The critical coupling of a well with an algebraic tail in two dimensions

(a) A particle in two dimensions has H = p² − λv, with ħ = 1, v = y²(1 + 2y) and y = 1/(1 + r²). Enclose the coupling λ₁ above which it has a negative level with angular momentum ℓ = 1.
(b) As in (a), with ℓ = 2.
(c) As in (a), with ℓ = 3.

Bounds are rounded outwards (lower ones down, upper ones up), and β is rounded up. Gaps and percentages come from the rounded numbers as printed.

(a) Writing ψ = re^(iθ)f(r) makes f a radial function in 4 dimensions, with ∇²f = f″ + 3f′/r and weight r³. Below, f, g, h and both sides of the rule for −∇² carry an unwritten factor y, which gives the zero-energy decay. Let G invert f ↦ −∇²f; here −∇² takes yⁿ to (4n + 4)[(n + 2)yⁿ⁺² − nyⁿ⁺¹]. Then 1/λ₁ is the top eigenvalue of the positive Birman–Schwinger operator K = Gv. The trace of K is ∫rv dr/2 = 1/2, so λ₁ ≥ 2.

For f > 0 and g = Kf, −∇²g = vf, so Barta's inequality and the Rayleigh quotient of g give inf f/g ≤ λ₁ ≤ ∫vfg/∫vg². Integrals use ∫yⁿ⁺¹/∫yⁿ = n/(n + 2) with that factor squared and the weight, in units of ∫y².

With f = 1, vf = y² + 2y³ and g = (1/24)h, where h = 5 + 2y.
  (5 + 2y)(f/g − 24/7) = 48/7 − 48y/7 = (48/7)(1 − y) ≥ 0
  ∫vfh = 5 + 6 + 6/5 = 61/5
  ∫vh² = 25 + 35 + 66/5 + 8/5 = 374/5
So λ₁ ≥ 24/7 > 3.42857 and λ₁ ≤ 24·(61/5)/(374/5) = 732/187 < 3.91444.

With f = 5 + 2y, vf = 5y² + 12y³ + 4y⁴ and g = (1/24)h, where h = 29 + 14y + 2y².
  (29 + 14y + 2y²)(f/g − 56/15) = 176/15 − 64y/15 − 112y²/15 = (1 − y)(176/15 + 112y/15) ≥ 0
  ∫vfh = 145 + 209 + 441/5 + 16 + 8/7 = 16077/35
  ∫vh² = 841 + 1247 + 2904/5 + 136 + 116/7 + 6/7 = 98778/35
So λ₁ ≥ 56/15 > 3.73333 and λ₁ ≤ 24·(16077/35)/(98778/35) = 64308/16463 < 3.90622.

With f = 29 + 14y + 2y², vf = 29y² + 72y³ + 30y⁴ + 4y⁵ and g = (1/40)h, where h = 292 + 147y + 27y² + 2y³.
  (292 + 147y + 27y² + 2y³)(f/g − 50/13) = 480/13 − 70y/13 − 310y²/13 − 100y³/13 = (1 − y)(480/13 + 410y/13 + 100y²/13) ≥ 0
  ∫vfh = 8468 + 25287/2 + 60381/10 + 1516 + 1542/7 + 18 + 2/3 = 3034978/105
  ∫vh² = 85264 + 128188 + 627219/10 + 16772 + 19529/7 + 4113/14 + 55/3 + 8/15 = 31085083/105
So λ₁ ≥ 50/13 > 3.84615 and λ₁ ≤ 40·(3034978/105)/(31085083/105) < 3.90539.

By the trace, K's other eigenvalues are at most 1/2 − 31085083/121399120 ≤ 0.25 = β. This f has ∫vf² = 841 + 1247 + 2904/5 + 136 + 116/7 + 6/7 = 98778/35, and Temple's inequality for K gives λ₁ ≥ (∫vfg − β∫vf²)/(∫vg² − β∫vfg) = (1517489/2100 − 0.25·(98778/35))/(31085083/168000 − 0.25·(1517489/2100)) > 3.89706.

So 3.89706 ≤ λ₁ ≤ 3.90539, a gap of 0.21% of λ₁ itself. Numerically (uncertified) λ₁ ≈ 3.905287. On the same scale the lower bounds 2.00000, 3.42857, 3.73333, 3.84615 and 3.89706 miss it by 49%, 12%, 4.4%, 1.5% and 0.21%, and the upper bounds 3.91444, 3.90622 and 3.90539 by 0.23%, 0.024% and 0.0026%.

(b) Writing ψ = r²e^(2iθ)f(r) makes f a radial function in 6 dimensions, with ∇²f = f″ + 5f′/r and weight r⁵. Below, f, g, h and both sides of the rule for −∇² carry an unwritten factor y², which gives the zero-energy decay. Let G invert f ↦ −∇²f; here −∇² takes yⁿ to (4n + 8)[(n + 3)yⁿ⁺² − nyⁿ⁺¹]. The trace of K is ∫rv dr/4 = 1/4, so λ₁ ≥ 4.

Integrals use ∫yⁿ⁺¹/∫yⁿ = (n + 1)/(n + 4) with that factor squared and the weight, in units of ∫y².

With f = 1, vf = y² + 2y³ and g = (1/48)h, where h = 3 + 2y.
  (3 + 2y)(f/g − 48/5) = 96/5 − 96y/5 = (96/5)(1 − y) ≥ 0
  ∫vfh = 3 + 4 + 8/7 = 57/7
  ∫vh² = 9 + 15 + 8 + 10/7 = 234/7
So λ₁ ≥ 48/5 = 9.6 and λ₁ ≤ 48·(57/7)/(234/7) = 152/13 < 11.6924.

With f = 3 + 2y, vf = 3y² + 8y³ + 4y⁴ and g = (1/40)h, where h = 9 + 8y + 2y².
  (9 + 8y + 2y²)(f/g − 21/2) = 51/2 − 4y − 21y² = (1 − y)(25 + 21y) + 1/2 ≥ 0
  ∫vfh = 27 + 48 + 212/7 + 60/7 + 20/21 = 2411/21
  ∫vh² = 81 + 153 + 776/7 + 290/7 + 170/21 + 2/3 = 8296/21
So λ₁ ≥ 21/2 = 10.5 and λ₁ ≤ 40·(2411/21)/(8296/21) = 12055/1037 < 11.6249.

With f = 9 + 8y + 2y², vf = 9y² + 26y³ + 18y⁴ + 4y⁵ and g = (1/240)h, where h = 175 + 170y + 60y² + 8y³.
  (5 + 2y)(35 + 20y + 4y²)(f/g − 11) = 235 + 50y − 180y² − 88y³ = (1 − y)(218 + 268y + 88y²) + 17 ≥ 0
  ∫vfh = 1575 + 3040 + 16220/7 + 6740/7 + 1640/7 + 32 + 64/33 = 1885705/231
  ∫vh² = 30625 + 60375 + 337800/7 + 153750/7 + 131800/21 + 3400/3 + 3968/33 + 64/11 = 12994290/77
So λ₁ ≥ 11 and λ₁ ≤ 240·(1885705/231)/(12994290/77) < 11.6095.

So 11.0000 ≤ λ₁ ≤ 11.6095, a gap of 5.3% of λ₁ itself. Numerically (uncertified) λ₁ ≈ 11.60474. On the same scale the lower bounds 4.0000, 9.6000, 10.5000 and 11.0000 miss it by 66%, 17%, 9.5% and 5.2%, and the upper bounds 11.6924, 11.6249 and 11.6095 by 0.76%, 0.17% and 0.041%.

(c) Writing ψ = r³e^(3iθ)f(r) makes f a radial function in 8 dimensions, with ∇²f = f″ + 7f′/r and weight r⁷. Below, f, g, h and both sides of the rule for −∇² carry an unwritten factor y³, which gives the zero-energy decay. Let G invert f ↦ −∇²f; here −∇² takes yⁿ to (4n + 12)[(n + 4)yⁿ⁺² − nyⁿ⁺¹]. The trace of K is ∫rv dr/6 = 1/6, so λ₁ ≥ 6.

Integrals use ∫yⁿ⁺¹/∫yⁿ = (n + 2)/(n + 6) with that factor squared and the weight, in units of ∫y².

With f = 1, vf = y² + 2y³ and g = (1/240)h, where h = 7 + 6y.
  (7 + 6y)(f/g − 92/5) = 556/5 − 552y/5 ≥ 0
  ∫vfh = 7 + 10 + 10/3 = 61/3
  ∫vh² = 49 + 91 + 170/3 + 12 = 626/3
So λ₁ ≥ 92/5 = 18.4 and λ₁ ≤ 240·(61/3)/(626/3) = 7320/313 < 23.39.

With f = 7 + 6y, vf = 7y² + 20y³ + 12y⁴ and g = (1/240)h, where h = 59 + 72y + 24y².
  (59 + 72y + 24y²)(f/g − 161/8) = 3941/8 − 9y − 483y² = (1 − y)(492 + 483y) + 5/8 ≥ 0
  ∫vfh = 413 + 842 + 1930/3 + 224 + 336/11 = 71045/33
  ∫vh² = 3481 + 7729 + 20840/3 + 3248 + 8736/11 + 896/11 = 735250/33
So λ₁ ≥ 161/8 > 20.12 and λ₁ ≤ 240·(71045/33)/(735250/33) < 23.20.

So 20.12 ≤ λ₁ ≤ 23.20, a gap of 13% of λ₁ itself. Numerically (uncertified) λ₁ ≈ 23.092. On the same scale the lower bounds 6.00, 18.40 and 20.12 miss it by 74%, 20% and 13%, and the upper bounds 23.39 and 23.20 by 1.3% and 0.47%.